Closed-form bounds for a C₂₁H₁₅ radical with four hexagons in the Hubbard model

The molecule is C₂₁H₁₅, with the SMILES C=CC=Cc1cc2c3c(c4ccccc4cc3c1)[CH]C=C2. Its 21 carbons, numbered in that order, have one π orbital each, and the 24 bonds are 1–2–…–18, 19–20–21, 5–18, 7–21, 8–17, 9–19 and 10–15. The Hamiltonian is H = −t Σ hᵢⱼ + U Σ nᵢ↑nᵢ↓, where hᵢⱼ = Σσ (c†ᵢσ cⱼσ + h.c.) hops along a bond. Here t = 1 and U = 8, so energies are in units of t.

We bracket E₀, the lowest energy of this finite lattice model with 21 π electrons, from the bond graph and its spectrum. Working figures are rounded, while bounds come from interval arithmetic.

Bounds are rounded outwards (lower ones down, upper ones up), and working figures to the nearest. Gaps and percentages come from the printed bounds.

The graph is bipartite, with the 11 atoms 2, 4, 6, 8, 10, 12, 14, 16, 18, 19 and 21 on one sublattice and 10 on the other, so by Lieb's theorem the ground state has spin 1/2. Its adjacency matrix A has one zero eigenvalue, and the others are ±x, where y = x² solves y¹⁰ − 24y⁹ + 242y⁸ − … + 146 = 0. So x = 2.53585, 2.12803, 1.88287, 1.64988, 1.48008, 1.25262, 1.11697, 1, 0.73712 and 0.47219. Dropping the repulsion gives E₀ ≥ −2Σx ≥ −28.512.

At half filling the repulsion equals 4Σ(nᵢ − 1)². Shared equally among each atom's bonds, it leaves 24 dimers, whose lowest states are singlets at w/2 − √(w²/4 + 4), with w the mean of 8/degree over the two ends.

degrees | bonds | w | energy ≥
1 and 2 | 1 | 6 | −0.6056
2 and 2 | 7 | 4 | −0.8285
2 and 3 | 11 | 10/3 | −0.9368
3 and 3 | 5 | 8/3 | −1.0704

These add up to −22.0619. Give each atom all of its repulsion and half of each hop. Its d neighbours act as one orbital with hopping √d/2, so that star's lowest energy is 2 − √(4 + d). With one of degree 1, 13 of degree 2 and seven of degree 3, E₀ ≥ −0.2361 − 13×0.4495 − 7×0.6458 = −10.6002.

Langer and Mattis's bound splits H − 42 by spin, into two copies of Tσ + 2Σsᵢ(nᵢσ − ½), where Tσ is one spin's hopping and sᵢ = 2nᵢ,−σ − 1 = ±1 is conserved. With s the diagonal matrix of those signs, each is at least −½tr√(A² + 4 − 2(As + sA)). Changing sign on one sublattice reverses only the last term, so by concavity it can be dropped:
E₀ ≥ 42 − tr√(A² + 4) ≈ 42 − 2(3.2296 + 2.9204 + 2.7469 + 2.5927 + 2.4881 + 2.3599 + 2.2908 + 2.2361 + 2.1315 + 2.0550) − 2 = −10.1020, and the certified bound is E₀ ≥ −10.102.

For upper bounds, let the two spins fill the negative levels of −A with opposite staggered potentials ±Δ. At Δ = 3.7, with ω = √(x² + Δ²), each eigenvalue ±x contributes −x²/ω to the hopping energy and Δ/ω to the total staggered moment.

x | eigenvalues | ω | x²/ω | Δ/ω
2.53585 | 2 | 4.48559 | 1.43360 | 0.82486
2.12803 | 2 | 4.26831 | 1.06096 | 0.86685
1.88287 | 2 | 4.15153 | 0.85395 | 0.89124
1.64988 | 2 | 4.05119 | 0.67193 | 0.91331
1.48008 | 2 | 3.98505 | 0.54971 | 0.92847
1.25262 | 2 | 3.90628 | 0.40168 | 0.94719
1.11697 | 2 | 3.86492 | 0.32281 | 0.95733
1.00000 | 2 | 3.83275 | 0.26091 | 0.96536
0.73712 | 2 | 3.77271 | 0.14402 | 0.98073
0.47219 | 2 | 3.73001 | 0.05978 | 0.99195
0.00000 | 1 | 3.70000 | 0.00000 | 1.00000

The hopping energy is −11.51870, and the moment per atom is m = 0.930218. Each atom's double occupancy is (1 − mᵢ²)/4, and uneven moments only lower the total, so this spin-density wave's repulsion is at most 42(1 − m²) ≈ 5.65717, and E₀ ≤ −5.861. A self-consistent unrestricted determinant reaches −5.871, with |n↑ − n↓| = 0.97 (1), 0.94 (2, 3, 4, 6, 11, 12, 13, 14, 16, 18, 19, 20, 21) and 0.91 (5, 7, 8, 9, 10, 15, 17) on the atoms in brackets.

A product of singlets puts the six-electron ground state on the hexagons {5, 6, 7, 8, 17, 18} and {10, 11, 12, 13, 14, 15} (at most −2.0481 each) and the two-electron one on 1–2, 3–4, 9–19 and 20–21 (4 − √20 = −0.4721 each), and leaves one electron on atom 16. The other eight bonds average to zero, so E₀ ≤ −5.984.

With the product of singlets, −10.102 ≤ E₀ ≤ −5.984, a gap of 69% of that state's binding energy from separate atoms. The ground state is also a trial state at any other U′, with energy E₀ + (U′ − 8)D, where D = Σ⟨nᵢ↑nᵢ↓⟩. Langer and Mattis's bound is −17.785 at U′ = 3 and −3.613 at U′ = 26, so (−3.613 + 5.984)/18 ≤ D ≤ (−5.984 + 17.785)/5. The mean double occupancy D/21 therefore lies between 0.006 and 0.113.